Envelope bounds from Coulomb and oscillator tangents

(a) A particle in three dimensions has H = −∇² + V with V = r² + ln(r + 4)/2 (ħ²/2m = 1). E(n, ℓ) is the level with n radial nodes and angular momentum ℓ. Enclose E(0, 0), E(0, 1) and E(0, 8).
(b) As in (a), with V = r² + 4 ln(r + 4).
(c) As in (a), with V = r² + 8 ln(r + 4).

Bounds are rounded outwards (lower ones down, upper ones up). Percentage gaps come from the rounded numbers as printed.

(a) Here V′ = 2r + 1/(2(r + 4)), and
  (r²V′)′ = r(r + 8)/(2(r + 4)²) + 6r² ≥ 0
  (V′/r)′ = −(r + 2)/(r²(r + 4)²) ≤ 0
So V is convex in −1/r and concave in r². It lies above each tangent A − Z/r, with levels A − Z²/(2n + 2ℓ + 2)², and below each tangent B + ω²r², with levels B + ω(4n + 2ℓ + 3).

E(0, 0). The best Coulomb contact solves r³V′ = 2, near r = 0.988. At r = 1, Z = r²V′ = 21/10 and A = V + rV′ = 31/10 + (1/2) ln 5, so E ≥ 31/10 + (1/2) ln 5 − (21/20)² > 2.80. For the oscillator r³V′ = 9/2 near 1.21. At r = 4/3, ω² = V′/(2r) = 265/256 and B = V − rV′/2 = ln(16/3)/2 − 1/16, so E ≤ ln(16/3)/2 − 1/16 + 3√(265/256) < 3.83.

E(0, 1). The best Coulomb contact solves r³V′ = 8, near r = 1.40. At r = 4/3, Z = r²V′ = 265/54 and A = V + rV′ = 131/24 + ln(16/3)/2, so E ≥ 131/24 + ln(16/3)/2 − (265/216)² > 4.79. For the oscillator r³V′ = 25/2 near 1.57. At r = 3/2, ω² = V′/(2r) = 34/33 and B = V − rV′/2 = ln(11/2)/2 − 3/44, so E ≤ ln(11/2)/2 − 3/44 + 5√(34/33) < 5.86.

E(0, 8). The best Coulomb contact solves r³V′ = 162, near r = 2.99. At r = 3, Z = r²V′ = 765/14 and A = V + rV′ = 381/14 + (1/2) ln 7, so E ≥ 381/14 + (1/2) ln 7 − (85/28)² > 18.97. For the oscillator r³V′ = 361/2 near 3.07. At r = 3, ω² = V′/(2r) = 85/84 and B = V − rV′/2 = (1/2) ln 7 − 3/28, so E ≤ (1/2) ln 7 − 3/28 + 19√(85/84) < 19.98.

The bounds, and their gap as a share of the state's kinetic energy, are
level | lower | upper | numerical (uncertified) | kinetic energy (uncertified) | gap
E(0, 0) | 2.80 | 3.83 | 3.815 | 1.53 | 67%
E(0, 1) | 4.79 | 5.86 | 5.850 | 2.53 | 42%
E(0, 8) | 18.97 | 19.98 | 19.974 | 9.55 | 11%

(b) Here V′ = 2r + 4/(r + 4), and
  (r²V′)′ = 4r(r + 8)/(r + 4)² + 6r² ≥ 0
  (V′/r)′ = −8(r + 2)/(r²(r + 4)²) ≤ 0
So V is convex in −1/r and concave in r².

E(0, 0). The best Coulomb contact solves r³V′ = 2, near r = 0.912. At r = 7/8, Z = r²V′ = 19649/9984 and A = V + rV′ = 7525/2496 + 4 ln(39/8), so E ≥ 7525/2496 + 4 ln(39/8) − (19649/19968)² > 8.38. For the oscillator r³V′ = 9/2 near 1.14. At r = 5/4, ω² = V′/(2r) = 137/105 and B = V − rV′/2 = 4 ln(21/4) − 10/21, so E ≤ 4 ln(21/4) − 10/21 + 3√(137/105) < 9.59.

E(0, 1). The best Coulomb contact solves r³V′ = 8, near r = 1.33. At r = 4/3, Z = r²V′ = 164/27 and A = V + rV′ = 19/3 + 4 ln(16/3), so E ≥ 19/3 + 4 ln(16/3) − (41/27)² > 10.72. For the oscillator r³V′ = 25/2 near 1.50. At r = 3/2, ω² = V′/(2r) = 41/33 and B = V − rV′/2 = 4 ln(11/2) − 6/11, so E ≤ 4 ln(11/2) − 6/11 + 5√(41/33) < 11.85.

E(0, 8). The best Coulomb contact solves r³V′ = 162, near r = 2.93. At r = 23/8, Z = r²V′ = 736897/14080 and A = V + rV′ = 93173/3520 + 4 ln(55/8), so E ≥ 93173/3520 + 4 ln(55/8) − (736897/253440)² > 25.72. For the oscillator r³V′ = 361/2 near 3.01. At r = 3, ω² = V′/(2r) = 23/21 and B = V − rV′/2 = 4 ln 7 − 6/7, so E ≤ 4 ln 7 − 6/7 + 19√(23/21) < 26.82.

The bounds, and their gap as a share of the state's kinetic energy, are
level | lower | upper | numerical (uncertified) | kinetic energy (uncertified) | gap
E(0, 0) | 8.38 | 9.59 | 9.492 | 1.72 | 70%
E(0, 1) | 10.72 | 11.85 | 11.778 | 2.77 | 41%
E(0, 8) | 25.72 | 26.82 | 26.778 | 9.93 | 11%

(c) Here V′ = 2r + 8/(r + 4), and
  (r²V′)′ = 8r(r + 8)/(r + 4)² + 6r² ≥ 0
  (V′/r)′ = −16(r + 2)/(r²(r + 4)²) ≤ 0
So V is convex in −1/r and concave in r².

E(0, 0). The best Coulomb contact solves r³V′ = 2, near r = 0.843. At r = 4/5, Z = r²V′ = 784/375 and A = V + rV′ = 244/75 + 8 ln(24/5), so E ≥ 244/75 + 8 ln(24/5) − (392/375)² > 14.70. For the oscillator r³V′ = 9/2 near 1.07. At r = 1, ω² = V′/(2r) = 9/5 and B = V − rV′/2 = 8 ln 5 − 4/5, so E ≤ 8 ln 5 − 4/5 + 3√(9/5) < 16.11.

E(0, 1). The best Coulomb contact solves r³V′ = 8, near r = 1.26. At r = 5/4, Z = r²V′ = 4225/672 and A = V + rV′ = 2215/336 + 8 ln(21/4), so E ≥ 2215/336 + 8 ln(21/4) − (4225/2688)² > 17.38. For the oscillator r³V′ = 25/2 near 1.42. At r = 3/2, ω² = V′/(2r) = 49/33 and B = V − rV′/2 = 8 ln(11/2) − 12/11, so E ≤ 8 ln(11/2) − 12/11 + 5√(49/33) < 18.64.

E(0, 8). The best Coulomb contact solves r³V′ = 162, near r = 2.86. At r = 14/5, Z = r²V′ = 112896/2125 and A = V + rV′ = 11396/425 + 8 ln(34/5), so E ≥ 11396/425 + 8 ln(34/5) − (6272/2125)² > 33.43. For the oscillator r³V′ = 361/2 near 2.95. At r = 3, ω² = V′/(2r) = 25/21 and B = V − rV′/2 = 8 ln 7 − 12/7, so E ≤ 8 ln 7 − 12/7 + 19√(25/21) < 34.59.

The bounds, and their gap as a share of the state's kinetic energy, are
level | lower | upper | numerical (uncertified) | kinetic energy (uncertified) | gap
E(0, 0) | 14.70 | 16.11 | 15.931 | 1.94 | 73%
E(0, 1) | 17.38 | 18.64 | 18.505 | 3.05 | 41%
E(0, 8) | 33.43 | 34.59 | 34.519 | 10.4 | 11%